A dilute three-dimensional Bose gas with a hard core and one repulsive step

Spinless bosons fill space, with ħ = mass = 1 and a pair potential v(r) that is infinite for r < 0.5, 25 up to r = 1 and 0 beyond. We bound the ground-state energy per particle, e, in the thermodynamic limit, at the densities n = 0.0002, n = 5×10⁻⁷, n = 10⁻¹² and n = 10⁻¹⁵.

Bounds on e are rounded outwards (lower ones down, upper ones up), and the gaps between them come from the printed numbers. Each k² is rounded down.

Solve ∇²f = vf outwards, with sinh(κr)/r and cosh(κr)/r, κ = √v: κ = 5 gives f′/f = 4.068 at r = 1. Matching 1 − a/r gives the scattering length a = 4.068/5.068 = 0.8027. Energies marked * are in units of the dilute limit, 2πna.

Dyson's lemma. If −∇²f + vf = k²f has f > 0 and f′ ≥ 0 up to R, then integrating along rays in the other particles' Voronoi cells gives H ≥ k²X/2, where X counts the particles with a neighbour within R. The others form a packing, so their share is at most √2/(nR³) (Hales), and e ≥ k²(1 − share)/2.

From above, take such an f with f′(b) just above 0, scaled to 1 from b on. Its product over pairs has e = (n/2)∫g(v − ½∇²ln f) (Jackson–Feenberg). The bracket is nonnegative, and as f ≤ 1 the pair distribution obeys g ≤ f²/(1 − h)², with h = n∫(1 − f²). So e ≤ e₂/(1 − h)², where e₂ = (n/2)∫(f′² + vf²).

Quantity | n = 0.0002 | n = 5×10⁻⁷ | n = 10⁻¹² | n = 10⁻¹⁵
na³ | 0.000103 | 2.59×10⁻⁷ | 5.17×10⁻¹³ | 5.17×10⁻¹⁶
R | 24 | 180 | 15000 | 150000
k² | 0.000185 | 4.16×10⁻⁷ | 7.13×10⁻¹³ | 7.13×10⁻¹⁶
packed share | 0.512 | 0.485 | 0.419 | 0.419
e* ≥ | 0.0447 | 0.0424 | 0.0410 | 0.0410
b | 8 | 60 | 5000 | 50000
h | 0.02720 | 0.00366 | 0.0000506 | 5.05×10⁻⁶
e₂* | 1.13417 | 1.0163 | 1.00019 | 1.0000
e* ≤ | 1.1985 | 1.0238 | 1.0003 | 1.0001

Cells (Lieb–Yngvason). In Neumann cells of side ℓ, keep a share η of the kinetic energy, with gap Δ = ηπ²/(2ℓ²), and turn the rest into UX, with U = (1 − η)k²/2. In the constant state |0⟩ of p particles, let q be the chance that a pair is within R, and q₀ ≤ 1 its value without walls. Then ⟨X⟩ ≥ x = p(q/q₀)(1 − (1 − q₀)^(p−1)), and counting pairs gives ⟨X²⟩/⟨X⟩ ≤ w = min(p, p(p − 1)q[2 + (p − 2)(4q₀ + (p − 3)q)]/x). Since X ≥ X|0⟩⟨0|X/⟨X⟩, the cell's energy Eₚ is at least the smaller root of E² − (Δ + Uw)E + ΔUx, and E₁ = 0. If Eₚ ≥ μp − c up to a p at which Eₚ ≥ μp, superadditivity extends that to all p, and e ≥ μ − c/(nℓ³). The tables show a few p, and their x, w and Eₚ* use unrounded inputs.

n = 0.0002: ℓ = 22, R = 9, k² = 0.00391 and η = 0.47 give Δ* = 4.75, U* = 1.03 and q = 0.1723. Take μ* = 0.2548.
p | 2 | 4 | 6
x | 0.3447 | 1.532 | 2.940
w | 2.000 | 4.000 | 6.000
Eₚ* | 0.2569 | 0.9444 | 1.529
Eₚ* − μ*p | −0.2527 | −0.0748 | 0.0002
The worst of all p ≤ 6 is p = 1, so e* ≥ 0.2548 − 0.2548/2.1296, which certifies 0.135.

n = 5×10⁻⁷: ℓ = 180, R = 56, k² = 0.000014 and η = 0.24 give Δ* = 14.5, U* = 2.11 and q = 0.08650. Take μ* = 0.4759.
p | 2 | 7 | 11
x | 0.1730 | 2.663 | 5.585
w | 2.000 | 7.000 | 11.00
Eₚ* | 0.2871 | 3.114 | 5.265
Eₚ* − μ*p | −0.6647 | −0.2173 | 0.0301
The worst of all p ≤ 11 is p = 2, so e* ≥ 0.4759 − 0.6647/2.916, which certifies 0.247.

n = 10⁻¹²: ℓ = 26000, R = 2900, k² = 9.87×10⁻¹¹ and η = 0.12 give Δ* = 174, U* = 8.61 and q = 0.005110. Take μ* = 1.219.
p | 2 | 8 | 17 | 35 | 52
x | 0.01022 | 0.2812 | 1.331 | 5.533 | 11.76
w | 2.000 | 2.333 | 3.574 | 8.973 | 18.08
Eₚ* | 0.08011 | 2.196 | 10.25 | 39.05 | 67.04
Eₚ* − μ*p | −2.35789 | −7.556 | −10.473 | −3.615 | 3.652
The worst of all p ≤ 52 is p = 17, so e* ≥ 1.219 − 10.473/17.576, which certifies 0.623.

n = 10⁻¹⁵: ℓ = 340000, R = 24000, k² = 1.74×10⁻¹³ and η = 0.066 give Δ* = 559, U* = 16.1 and q = 0.001359. Take μ* = 1.517.
p | 2 | 19 | 39 | 90 | 140
x | 0.002718 | 0.4590 | 1.960 | 10.21 | 23.93
w | 2.000 | 2.501 | 4.139 | 13.78 | 31.51
Eₚ* | 0.04141 | 6.980 | 29.62 | 144.4 | 270.8
Eₚ* − μ*p | −2.99259 | −21.843 | −29.543 | 7.87 | 58.42
The worst of all p ≤ 140 is p = 39, so e* ≥ 1.517 − 29.543/39.304, which certifies 0.765.

Result | n = 0.0002 | n = 5×10⁻⁷ | n = 10⁻¹² | n = 10⁻¹⁵
e* ≥, cells reoptimized for Temple's Ux(Δ − Uw)/(Δ − Ux) | 0.0730 | 0.223 | 0.612 | 0.761
best gap/upper bound | 89% | 76% | 38% | 24%